Josephson array at offset charge 2/5 on the Laves graph: moment bootstrap

On the infinite Laves graph (the cubic (10,3)-a net), each site has a phase θ and an integer charge n = −i∂/∂θ. A site has 3 neighbours. With ν = n − 2/5 and θ_ij = θ_i − θ_j,
H = ½ Σ ν_i² − 0.05 Σ_⟨ij⟩ cos θ_ij.
Bound the ground-state energy per site, e.

Bounds and proved ranges are rounded outwards (lower ends down, upper ends up). Gaps come from the rounded bounds.

A first lower bound is an uncertainty relation. Let C + iS = 0.05 Σ_j exp i(θ − θ_j) around a site, so that C² + S² ≤ 0.0225. For A = ν − i(0.9)S, A†A ≥ 0 reads ν² ≥ 0.9C − 0.81S². A site's energy is at least ½ν² − ½C ≥ 0.405C² − 0.05C − 0.0091125, so e ≥ −0.011. Using instead ν² ≥ 0.16 and C ≤ 0.15 gives 0.005.

Trial states give the upper bounds 0.08 from mean-field theory, which has n = 0; 0.079064 from a product of clusters of 4 sites. A pair gas starts from n = 0 everywhere, with energy 0.08. Exciting a bond to the normalized first-order correction to its two sites costs Δ = 1, with matrix element τ = 0.03536. Let ψ be the square root of a distribution that excites disjoint bonds with weight y² each, y = 0.035. As ψ ≥ 0 and no off-diagonal element of H is positive, other hops can be dropped, and a bond that is excited with probability w adds at most w(Δ − 2τ/y). The monomer–dimer recursion gives w ≥ 0.001217. With 3/2 bonds per site that adds at most −0.001863, so e ≤ 0.078137.

The bootstrap works with the moments of a large periodic lattice's ground state, which stays a ground state when averaged over the space group, complex conjugation and the global phase. Let 1 be a neighbour of site 0, with a prime for another such neighbour, and average over the choices. Products are Weyl-ordered. Then
e = ½⟨ν²⟩ − 0.075⟨cos(θ₀ − θ₁)⟩.
Minimizing this under constraints that the ground state obeys gives a lower bound. For any operators O, the matrix ⟨O†O′⟩ is positive (positivity), and ⟨[H, O]⟩ = 0 (stationarity). As no O can lower the energy, the matrix G(O, O′) = ½⟨O†[H, O′] + O′†[H, O]⟩ is positive too (stability). For example,
⟨[H, ν₀ exp i(θ₀ − θ₁)]⟩ = −0.025 − 0.05⟨cos(θ₁ − θ₁′)⟩ − ⟨ν₀ν₁ cos(θ₀ − θ₁)⟩ + ⟨ν₀² cos(θ₀ − θ₁)⟩ + 0.025⟨cos(2θ₀ − 2θ₁)⟩ + 0.05⟨cos(2θ₀ − θ₁ − θ₁′)⟩ = 0
G(exp(iθ), exp(iθ)) = 1/2 + ⟨ν⟩
G(exp(−iθ), exp(−iθ)) = 1/2 − ⟨ν⟩
G(exp i(θ₀ − θ₁), exp i(θ₀ − θ₁)) = 1

The first rung is positivity for the operators 1, ν₀, and ν_j and exp ±iθ_0j for the 3 neighbours j of site 0. Later rungs add stationarity and stability, which grow with the moments in use, and these groups of operators (not counting any that the first rung has):
phases (22 operators): exp iθ within three steps
far (54 operators): ν and exp iθ_ij on bonds with an end within two steps
two-step (18 operators): exp iθ_ik for two-step paths ijk that contain site 0
doubles (36 operators): exp 2iθ_ij on bonds with an end within one step, and exp ±i(θ_ji + θ_jk) for paths ijk that contain site 0
kicks (112 operators): exp iθ_i times 1, ν_i, ν_j or exp iθ_ij, and adjoints, on the same bonds
currents (36 operators): ν_i exp ±iθ_ij there
integers: ⟨O†N(N − 1)O′⟩ is positive for phase factors O, as N = n₀ or n₀ + n_j is a whole number
Each dual certificate is checked in interval arithmetic. Its residual is controlled by a priori bounds from ⟨ν²⟩ ≤ 0.32, which holds because e is at most the energy of n = 0.

Each row keeps the earlier constraints. Where there was a choice, the first column shows the gap that each candidate would leave, and the best was taken. Gaps to 0.078137 are relative to the best trial state's gain over the state n = 0, which is 0.08 − 0.078137 = 0.001863.
gap if added | added | moments | largest matrix | e ≥ | gap | seconds (other candidates excluded)
– | first rung | 10 | 11 | −0.007231 | 4582% | 0.01
phases 4582%, far 4528%, two-step 4427%, doubles 4398%, kicks 4303%, currents 4315%, integers 634%, stationarity 4582%, stability 4582% | integers | 36 | 11 | 0.066322 | 634% | 0.02
phases 613%, far 570%, two-step 343%, doubles 546%, kicks 27%, currents 29%, stationarity 583%, stability 634% | kicks | 212 | 56 | 0.077625 | 27% | 0.2
phases 27%, far 27%, two-step 18%, doubles 27%, currents 20%, stationarity 20%, stability 26% | two-step | 376 | 56 | 0.077796 | 18% | 0.4
phases 18%, far 18%, doubles 18%, currents 12%, stationarity 13%, stability 18% | currents | 435 | 65 | 0.077916 | 12% | 0.5
phases 12%, far 11%, doubles 11%, stationarity 7.1%, stability 12% | stationarity | 435 | 65 | 0.078004 | 7.1% | 0.5
phases 7.1%, far 5.6%, doubles 4.6%, stability 7.1% | doubles | 555 | 101 | 0.078051 | 4.6% | 0.9
phases 4.6%, far 3.4%, stability 4.6% | far | 1020 | 155 | 0.078073 | 3.4% | 3
phases 3.4%, stability 3.4% | phases | 1071 | 155 | 0.078073 | 3.4% | 3
– | stability | 1452 | 155 | 0.078073 | 3.4% | 5
The last rung has 68 stationarity equations. Its gap is 4296% without integers, 12% without currents, 9.2% without stationarity, 7.6% without two-step, 5.6% without doubles, 4.8% without kicks, 4.6% without far and still 3.4% without stability or without phases.

Some optimal moments of the first and last rungs follow. They are uncertified, and quantities at an optimum use their unrounded values. Extremizing a moment on the last rung, with the energy held below the best trial state's, proves a range for it. A dash marks a first-rung moment that isn't in e, or a range that wasn't calculated.
moment | first rung | last rung | proved range
⟨ν⟩ | – | −0.3985 | −0.4001 to −0.3906
⟨ν²⟩ | 0.0135 | 0.1641 | 0.1635 to 0.1654
⟨cos(θ₀ − θ₁)⟩ | 0.186 | 0.053 | 0.048 to 0.061
⟨ν₀ν₁⟩ | – | 0.158 | –
⟨cos(2θ₀ − 2θ₁)⟩ | – | 0.0004 | –
The bounds leave open whether the mean charge ⟨n⟩ = ⟨ν⟩ + 2/5 is exactly 0. In all, 0.078073 ≤ e ≤ 0.078137. Fitted to the last rung's moments, the operator A ≈ ν₀ + 0.4 − 0.052i Σ_j sin θ_0j + 0.0007i Σ_j sin 2θ_0j has ⟨A†A⟩ = 0.0011 before rounding, against 0.16 for its first term alone, so its square is a nearly tight constraint.

With integers, kicks, two-step, currents and stationarity added, at other Josephson couplings:
factor | e ≥ | trial state's e | ⟨ν⟩
1/4 | 0.0798825 | 0.0798829 | −0.40001 to −0.39999
1/2 | 0.0795266 | 0.0795322 | −0.40002 to −0.39979
2 | 0.058 | 0.070 | −0.39 to 0.08
4 | −0.007 | 0.018 | −0.33 to 0.22